Two-electron density-matrix bounds for singlet MgSi at 4.3 Å, (6e, 8o)

The bond is stretched from 2.54 to 4.3 Å. H is the Coulomb Hamiltonian of 6 electrons in the 8 natural orbitals of a ¹A₁ CASSCF/cc-pVDZ solution, with 10 inner orbitals (6 a₁, 2 b₁, 2 b₂) kept full. This finite model is defined by its integrals in double precision, and its lower bounds say nothing about the continuum.

Orbitals (C2v labels; main atomic weights; outer means beyond the valence shells):
1 (a₁): σ; Mg 3s 87%, Si 3s 12%
2 (a₁): Si 3sσ
3 (a₁): Si 3pσ
4 (b₁), 5 (b₂): Si 3pπ
6 (a₁): Mg 3pσ
7 (b₁), 8 (b₂): outer Si dπ

The determinant Φ with occupations |22200000⟩ lies at −488.3931 hartree. E is H's lowest singlet eigenvalue, in millihartree (mEh) from there, and −E will be called the correlation energy. How closely does each positivity condition bound E, and what does it forbid?

Energy bounds are rounded outwards (lower ones down, upper ones up). The gaps and percentages that follow come from the printed numbers, and are rounded down where marked ≥.

⟨H⟩ is linear in the one- and two-electron density matrices (the moments), so its minimum under conditions that every state obeys is a lower bound, here certified in interval arithmetic. The minimizing moments are called the optimum. With annihilators a, occupations n = a†a and their total N, ⟨B†B⟩ ≥ 0 for any linear combination B of monomials aa (D), a†a† (Q) or a†a (G). For aaa (T1) or a†aa (T2), the three-electron terms cancel in ⟨B†B + BB†⟩ ≥ 0. The moments are spin-invariant, and obey the sum rules ⟨X(N − 6)⟩ = ⟨XS_z⟩ = 0 for X = 1 or a†a. So the 6 electrons form 6 singlet and 9 triplet pairs, and the 10 holes 15 and 30. The 352 distinct moments fill blocks of these sizes.
operators | A₁ | A₂ | B₁ | B₂
D, Q, spin 0 | 16 | 4 | 8 | 8
D, Q, spin 1 | 8 | 4 | 8 | 8
G, spin 0 | 24 | 8 | 16 | 16
G, spin 1 | 24 | 8 | 16 | 16
T1, spin 1/2 | 52 | 32 | 42 | 42
T1, spin 3/2 | 12 | 16 | 14 | 14
T2, spin 1/2 | 160 | 96 | 128 | 128
T2, spin 3/2 | 64 | 48 | 56 | 56

H couples Φ by V = 20 mEh to a function with occupations |22020000⟩ that lies Δ = 4 above it, so those two alone reach about Δ/2 − √(V² + Δ²/4) = −18. Full CI (328 ¹A₁ functions) gives a state Ψ with the leading weights |22200000⟩ 0.673, |22020000⟩ 0.121, |22002000⟩ 0.121, |02200200⟩ 0.016, |21110010⟩ 0.014, |21101001⟩ 0.014 and occupations 1.934, 1.926, 1.444, 0.294, 0.294, 0.066, 0.020, 0.020. Another singlet lies only about 23 mEh higher, so an optimum may resemble a mixture of states more than Ψ. Ψ proves E ≤ −80.182 and is numerically exact, so a lower bound's gap to that is its own slack. Among cheaper upper bounds, CISD (52 functions) gives −70.0, CISDT (118 functions) gives −70.2 and CISDTQ (253 functions) gives −79.79.

In the ladder, Pauli caps each spin orbital at one electron. An eigenvalue is the least value of a condition's mean square over B with coefficients of norm 1, and the last column has those below −10⁻⁵ of the next two conditions, at each optimum.
conditions | E ≥ | gap | gap over −E | seconds | eigenvalues
D | −1420 | 1339.818 | 1671% | 0.08 | Q −2.0, G −6.0
D+Pauli | −975 | 894.818 | 1116% | 0.1 | Q −1.0, G −3.2
DQ | −390 | 309.818 | 386% | 0.1 | G −0.99, T1 −0.50
DG | −102.3 | 22.118 | 28% | 0.2 | Q −0.083, T1 −0.087
DQG | −93.69 | 13.508 | 17% | 0.3 | T1 −0.020, T2 −0.026
DQG+T1 | −90.11 | 9.928 | 12% | 0.4 | T2 −0.017
DQG+T2 | −80.526 | 0.344 | 0.43% | 2.2 | T1 −0.00040
DQG+T1+T2 | −80.494 | 0.312 | 0.39% | 2.6 | –

D alone lets orbital 2 [Si 3sσ] hold 2.96 electrons, and Pauli closes 33% of the D gap.

The D+Pauli optimum violates Q, for example on orbitals 1 [σ] and 6 [Mg 3pσ]. For B = a†₁↑a†₆↑, B†B = (1−n₁↑)(1−n₆↑) = 1 − n₁↑ − n₆↑ + n₁↑n₆↑ has the mean 0.004 in Ψ, but −0.442 in that optimum. In all, Q closes 65% of the D+Pauli gap. Imposing this inequality alone gives E ≥ −865, or 19% of the gain from Q. All of Q on these 2 orbitals gives E ≥ −843, or 23% of that gain.

The DQ optimum violates G, for example on orbitals 4, 5 [Si 3pπ] and 6 [Mg 3pσ]. Take B₁ = n₆↓, B₂ = n₅↑ and B₃ = n₄↑.
rounded mean of | Ψ | DQ
B₁†B₁ = n₆↓ | 0.033 | 0.482
B₂†B₂ = n₅↑ | 0.147 | 0.353
B₃†B₃ = n₄↑ | 0.147 | 0.353
B₁†B₂ = n₅↑n₆↓ | 0.005 | 0.382
B₁†B₃ = n₄↑n₆↓ | 0.005 | 0.382
B₂†B₃ = n₄↑n₅↑ | 0.009 | 0.000
For B = B₁ − B₂ − B₃, the last column gives ⟨B†B⟩ = 0.482 + 0.353 + 0.353 − 2×0.382 − 2×0.382 + 2×0.000 = −0.340, against 0.325 in Ψ. In all, G closes 96% of the DQ gap. Imposing this 3×3 block alone gains next to nothing. All of G on these 3 orbitals gives E ≥ −388, or 0.7% of the gain from G.

The DG optimum violates Q, for example on orbitals 1 [σ] and 6 [Mg 3pσ]. Take B₁ = a†₆↑a†₆↓ and B₂ = a†₁↑a†₁↓.
rounded mean of | Ψ | DG
B₁†B₁ = (1−n₆↑)(1−n₆↓) = 1 − n₆↑ − n₆↓ + n₆↑n₆↓ | 0.966 | 0.956
B₂†B₂ = (1−n₁↑)(1−n₁↓) = 1 − n₁↑ − n₁↓ + n₁↑n₁↓ | 0.025 | −0.008
B₁†B₂ = a₆↓a₆↑a†₁↑a†₁↓ = a†₁↑a†₁↓a₆↓a₆↑ | −0.151 | −0.144
The last column's −0.008 for B₂ is already impossible, and the cross term makes it worse. For B = B₁ + 4B₂, ⟨B†B⟩ = 0.956 − 16×0.008 − 8×0.144 = −0.324, against 0.158 in Ψ. In all, Q closes 39% of the DG gap. Imposing this 2×2 block alone gives E ≥ −101.5, or 9.3% of the gain from Q. All of Q on these 2 orbitals gives E ≥ −101.5, or 9.3% of that gain.

The DQG optimum violates T1, for example on orbitals 1 [σ], 3 [Si 3pσ] and 6 [Mg 3pσ]. For B = a₆↑a₃↑a₁↑ (braces are anticommutators), {B†, B} = n₁↑n₃↑n₆↑ + (1−n₁↑)(1−n₃↑)(1−n₆↑) = 1 − n₁↑ − n₃↑ − n₆↑ + n₁↑n₃↑ + n₁↑n₆↑ + n₃↑n₆↑ has the mean 0.004 in Ψ, but −0.011 in that optimum. In all, T1 closes 27% of the DQG gap. Imposing this inequality alone gives E ≥ −93.50, or 5.3% of the gain from T1. All of T1 on these 3 orbitals gives E ≥ −93.35, or 9.5% of that gain.

The DQG optimum violates T2, for example on orbitals 1 [σ], 2 [Si 3sσ] and 6 [Mg 3pσ]. Take B₁ = a†₂↓a₆↓a₆↑ and B₂ = a†₂↓a₁↓a₁↑.
rounded mean of | Ψ | DQG
{B₁†, B₁} = (1−n₂↓)n₆↑n₆↓ + n₂↓(1−n₆↑)(1−n₆↓) = n₂↓ − n₂↓n₆↑ − n₂↓n₆↓ + n₆↑n₆↓ | 0.940 | 0.947
{B₂†, B₂} = n₁↑n₁↓(1−n₂↓) + (1−n₁↑)(1−n₁↓)n₂↓ | 0.054 | 0.019
{B₁†, B₂} = [(1−n₂↓) + n₂↓]a†₆↑a†₆↓a₁↓a₁↑ = a†₆↑a†₆↓a₁↓a₁↑ | −0.151 | −0.157
In the last column the cross term's size exceeds the Cauchy–Schwarz limit √(0.947×0.019) = 0.134. For B = B₁ + 5B₂, ⟨B†B + BB†⟩ = 0.947 + 25×0.019 − 10×0.157 = −0.148, against 0.780 in Ψ. In all, T2 closes 97% of the DQG gap. Imposing this 2×2 block alone gives E ≥ −93.67, or 0.2% of the gain from T2. All of T2 on these 3 orbitals gives E ≥ −93.08, or 4.6% of that gain.

The DQG+T1 optimum violates T2, for example on orbitals 4 [Si 3pπ] and 7 [outer Si dπ]. For B = a†₇↓a₇↑a₄↑, {B†, B} = n₄↑n₇↑(1−n₇↓) + (1−n₄↑)(1−n₇↑)n₇↓ = n₇↓ + n₄↑n₇↑ − n₄↑n₇↓ − n₇↑n₇↓ has the mean 0.002 in Ψ, but −0.003 in that optimum. In all, T2 closes 97% of the DQG+T1 gap. Imposing this inequality alone gives E ≥ −89.97, or 1.5% of the gain from T2. All of T2 on these 2 orbitals gives E ≥ −89.97, or 1.5% of that gain.

The optima's moments, here and above, are uncertified. In this selection, n with no arrow counts both spins, and S is an orbital's spin.
rounded mean of | Ψ | DQG+T1+T2 | DQG+T1 | DQG | DQ
n₁ | 1.934 | 1.933 | 1.894 | 1.874 | 1.109
n₂ | 1.926 | 1.925 | 1.912 | 1.905 | 1.697
n₃ | 1.444 | 1.438 | 1.356 | 1.326 | 0.704
n₄, n₅ | 0.294 | 0.298 | 0.347 | 0.376 | 0.705
n₆ | 0.066 | 0.068 | 0.097 | 0.091 | 0.963
n₇, n₈ | 0.020 | 0.021 | 0.024 | 0.025 | 0.058
a†₄↑a†₄↓a₃↓a₃↑ | −0.301 | −0.299 | −0.193 | −0.193 | 0.014
a†₆↑a†₆↓a₁↓a₁↑ | −0.151 | −0.151 | −0.155 | −0.157 | 0.014
a†₅↑a†₅↓a₄↓a₄↑ | 0.130 | 0.129 | 0.044 | 0.040 | 0.023
S₂·S₃ | −0.016 | −0.016 | −0.013 | −0.018 | −0.055
S₄·S₇ | −0.010 | −0.010 | −0.014 | −0.014 | −0.005

So −80.494 ≤ E ≤ −80.182. CISD provably holds at least 70.0/93.69 ≥ 74.7% of the correlation energy by DQG, and 70.0/80.494 ≥ 86.9% by DQG+T1+T2.